A lower bound worked in full for the s-tetrazine radical anion (C₂H₂N₄⁻) with C1–H1 at 1.9 Å, (3e, 3o)

The model geometry is planar D2h, with these bond lengths in Å: C1–N1, C1–N4, C2–N2, C2–N3 1.32; N1–N2, N3–N4 1.39; C1–H1, C2–H2 1.09. Angle: N2–N1–C1 115°. From there C1–H1 is set to 1.9 Å, the pieces moving rigidly. H is the Coulomb Hamiltonian of 3 electrons in the 3 natural orbitals of a ²A₂ CASSCF/6-31G solution, with 20 inner orbitals (10 a₁, 1 a₂, 2 b₁, 7 b₂) kept full.

Orbitals (C2v labels; main atomic weights):
1 (a₁): σ(C1–H1); H1 1s 53%, C1 2p 33%
2 (a₂): π*(N–N); N1/N4 2p 49%, N2/N3 2p 48%
3 (a₁): σ*(C1–H1); H1 1s 47%, C1 2p 34%

With E_pq = Σ_σ a†_pσ a_qσ, and leaving out the constant energy of the nuclei and inner orbitals, H = Σ h_pq E_pq + ½ Σ (pq|rs)(E_pq E_rs − δ_qr E_ps). The integrals below, rounded to whole millihartrees (mEh), define this finite model, whose lower bounds say nothing about the continuum. Those not related to them by permutation symmetry are zero.
h₁₁ = −942, h₂₂ = −482, h₃₃ = −714, h₁₃ = 25
(11|11) = 482, (22|22) = 345, (33|33) = 500, (11|22) = 206, (11|33) = 479, (22|33) = 218
(12|12) = 1, (13|13) = 168, (23|23) = 1
(11|13) = 20, (12|23) = −1, (13|22) = −53, (13|33) = 4

Enclose its lowest doublet energy E by a trial state and a certificate short enough to check.

Energy bounds are rounded outwards (lower ones down, upper ones up), and floors on eigenvalues and the certificate's constant are rounded down. Gaps come from the printed energies.

The determinant Φ with occupations |210⟩ has E₀ = 2h₁₁ + h₂₂ + (11|11) + 2(11|22) − (12|12) = −1473. These orthogonal functions have its spin:
E₃₁²Φ/2, with coupling to Φ (13|13) = 168, lies −2h₁₁ + 2h₃₃ − (11|11) + (33|33) − 2(11|22) + 2(22|33) + (12|12) − (23|23) = 498 above it
On Φ and these, H − E₀ has the lower triangle [0; 168, 498]. The coefficients 1, −0.31 give E ≤ −1473 − 56.3022/1.0961 ≤ −1524.36. Full CI, which is numerically exact, gives E ≤ −1524.394, so the correlation energy E₀ − E is 51.394 mEh.

On 3 electrons, H is a sum over pairs of K = (h + h′)/2 + v, where h and h′ act on the pair's two electrons and v is their repulsion. A doublet has on average 1.5 singlet and 1.5 triplet pairs. Each costs at least K's lowest eigenvalue for its spin (the D condition). The normalized pair 11 has 2×(−942)/2 + 482 = −460.0, and 12 has (−942 − 482)/2 + 206 ± 1. Here are K's blocks, as rounded lower triangles, each with a floor on its eigenvalues that was proved by exact elimination.
Singlet 11, 13, 22, 33: [−460.0; 46.0, −181.0; 1.0, −1.4, −137.0; 168.0, 23.3, 1.0, −214.0] ≥ −547.8
Singlet 12, 23: [−505.0; −41.5, −379.0] ≥ −517.5
Triplet 12, 23: [−507.0; 39.5, −381.0] ≥ −518.4
Triplet 13: −517.0
So E ≥ −1.5×547.8 − 1.5×518.4 = −1599.3, a gap of 146% of the correlation energy.

Holes give the Q condition. The full shell has the Fock elements F₁₁ = −942 + 482 + 2×206 − 1 + 2×479 − 168 = 741, F₂₂ = −482 + 345 + 2×206 − 1 + 2×218 − 1 = 709, F₃₃ = −714 + 500 + 2×479 − 168 + 2×218 − 1 = 1011 and F₁₃ = −56, and the energy tr(h + F) = 323. Its 3 holes have −F for h and the same repulsion, and form 1.5 singlet and 1.5 triplet pairs.
Singlet 11, 13, 22, 33: [−259.0; 67.9, −229.0; 1.0, −1.4, −364.0; 168.0, 45.3, 1.0, −511.0] ≥ −595.3
Singlet 12, 23: [−518.0; −26.0, −641.0] ≥ −646.3
Triplet 12, 23: [−520.0; 24.0, −643.0] ≥ −647.6
Triplet 13: −565.0
So E ≥ 323 − 1.5×646.3 − 1.5×647.6 ≥ −1617.9, a gap of 182%.

Subtracting squares first does better. Let γ_pq = ⟨E_pq⟩ and Γ_pq,rs = Σ_στ ⟨a†_pσ a†_qτ a_sτ a_rσ⟩ = Γ_qp,sr = Γ_rs,pq in a real state, so that ⟨H⟩ = Σ h_pq γ_pq + ½ Σ (pr|qs) Γ_pq,rs. ‖B‖² is ⟨B†B⟩ summed over any spin components, P†_pq = a†_p↑a†_q↓ + a†_q↑a†_p↓ (one term if p = q), and σ_pq = a†_p σ a_q with Pauli's matrices.
s₁ = ‖P†₁₁ + 0.64P†₁₃ + 0.31P†₃₃‖² = 1.9153 − 1.4096γ₁₁ − 0.5057γ₃₃ − 1.6768γ₁₃ + 0.5Γ₁₁,₁₁ + 0.4096Γ₁₃,₁₃ + 0.4096Γ₁₃,₃₁ + 0.04805Γ₃₃,₃₃ + 1.28Γ₁₁,₁₃ + 0.31Γ₁₁,₃₃ + 0.3968Γ₁₃,₃₃
s₂ = ‖P†₁₃ − 0.59P†₁₁ − 0.18P†₃₃‖² = 2.3805 − 1.3481γ₁₁ − 1.0324γ₃₃ + 1.54γ₁₃ + 0.17405Γ₁₁,₁₁ + Γ₁₃,₁₃ + Γ₁₃,₃₁ + 0.0162Γ₃₃,₃₃ − 1.18Γ₁₁,₁₃ + 0.1062Γ₁₁,₃₃ − 0.36Γ₁₃,₃₃
s₃ = ‖σ₁₃ − 0.31σ₃₁ + 0.01σ₂₂‖² = 0.2883γ₁₁ + 0.0003γ₂₂ + 3γ₃₃ − 2.1922Γ₁₃,₁₃ − 1.0961Γ₁₃,₃₁ − 0.0003Γ₂₂,₂₂ + 1.86Γ₁₁,₃₃ − 0.0276Γ₁₂,₂₃ − 0.0138Γ₁₂,₃₂

In ⟨H⟩ − 105.8s₁ − 11s₂ − 55s₃, these coefficients change:
constant: −1.9153×105.8 − 2.3805×11 ≥ −228.83
γ₁₁: −942 + 1.4096×105.8 + 1.3481×11 − 0.2883×55 ≈ −793.89
γ₂₂: −482 − 0.0003×55 ≈ −482.02
γ₃₃: −714 + 0.5057×105.8 + 1.0324×11 − 3×55 ≈ −814.14
γ₁₃: 50 + 1.6768×105.8 − 1.54×11 ≈ 210.47
Γ₁₁,₁₁: 241 − 0.5×105.8 − 0.17405×11 ≈ 186.19
Γ₁₃,₁₃: 479 − 0.4096×105.8 − 11 + 2.1922×55 ≈ 545.24
Γ₁₃,₃₁: 168 − 0.4096×105.8 − 11 + 1.0961×55 ≈ 173.95
Γ₂₂,₂₂: 172.5 + 0.0003×55 ≈ 172.52
Γ₃₃,₃₃: 250 − 0.04805×105.8 − 0.0162×11 ≈ 244.74
Γ₁₁,₁₃: 40 − 1.28×105.8 + 1.18×11 ≈ −82.44
Γ₁₁,₃₃: 168 − 0.31×105.8 − 0.1062×11 − 1.86×55 ≈ 31.73
Γ₁₂,₂₃: −2 + 0.0276×55 ≈ −0.48
Γ₁₂,₃₂: −106 + 0.0138×55 ≈ −105.24
Γ₁₃,₃₃: 8 − 0.3968×105.8 + 0.36×11 ≈ −30.02
Sharing each, unrounded, among its equal moments gives new integrals, and a new K.
Singlet 11, 13, 22, 33: [−421.52; 16.11, −84.83; 1.00, −1.41, −136.98; 31.73, 53.18, 1.00, −324.66] ≥ −431.00
Singlet 12, 23: [−430.95; −0.25, −429.08] ≥ −430.99
Triplet 12, 23: [−432.95; −0.24, −431.08] ≥ −432.99
Triplet 13: at least −432.74
So E ≥ −228.83 − 1.5×431.00 − 1.5×432.99 ≥ −1524.82, a gap of 0.83%, and with the short trial state −1524.82 ≤ E ≤ −1524.36.

What each square buys, with the weights optimized afresh each time:
square | E ≥ with those up to it | E ≥ with all but it
s₁ | −1567.0 | −1585.7
s₂ | −1527.6 | −1534.2
s₃ | −1524.8 | −1527.6

A semidefinite program over all squares of aa, a†a† and a†a (DQG) certifies −1524.403 (a gap of 0.018%, in 0.03 s). Adding T1 and T2′, the sums of two squares of cubic operators whose three-electron terms cancel, gives −1524.395 (exact but for rounding).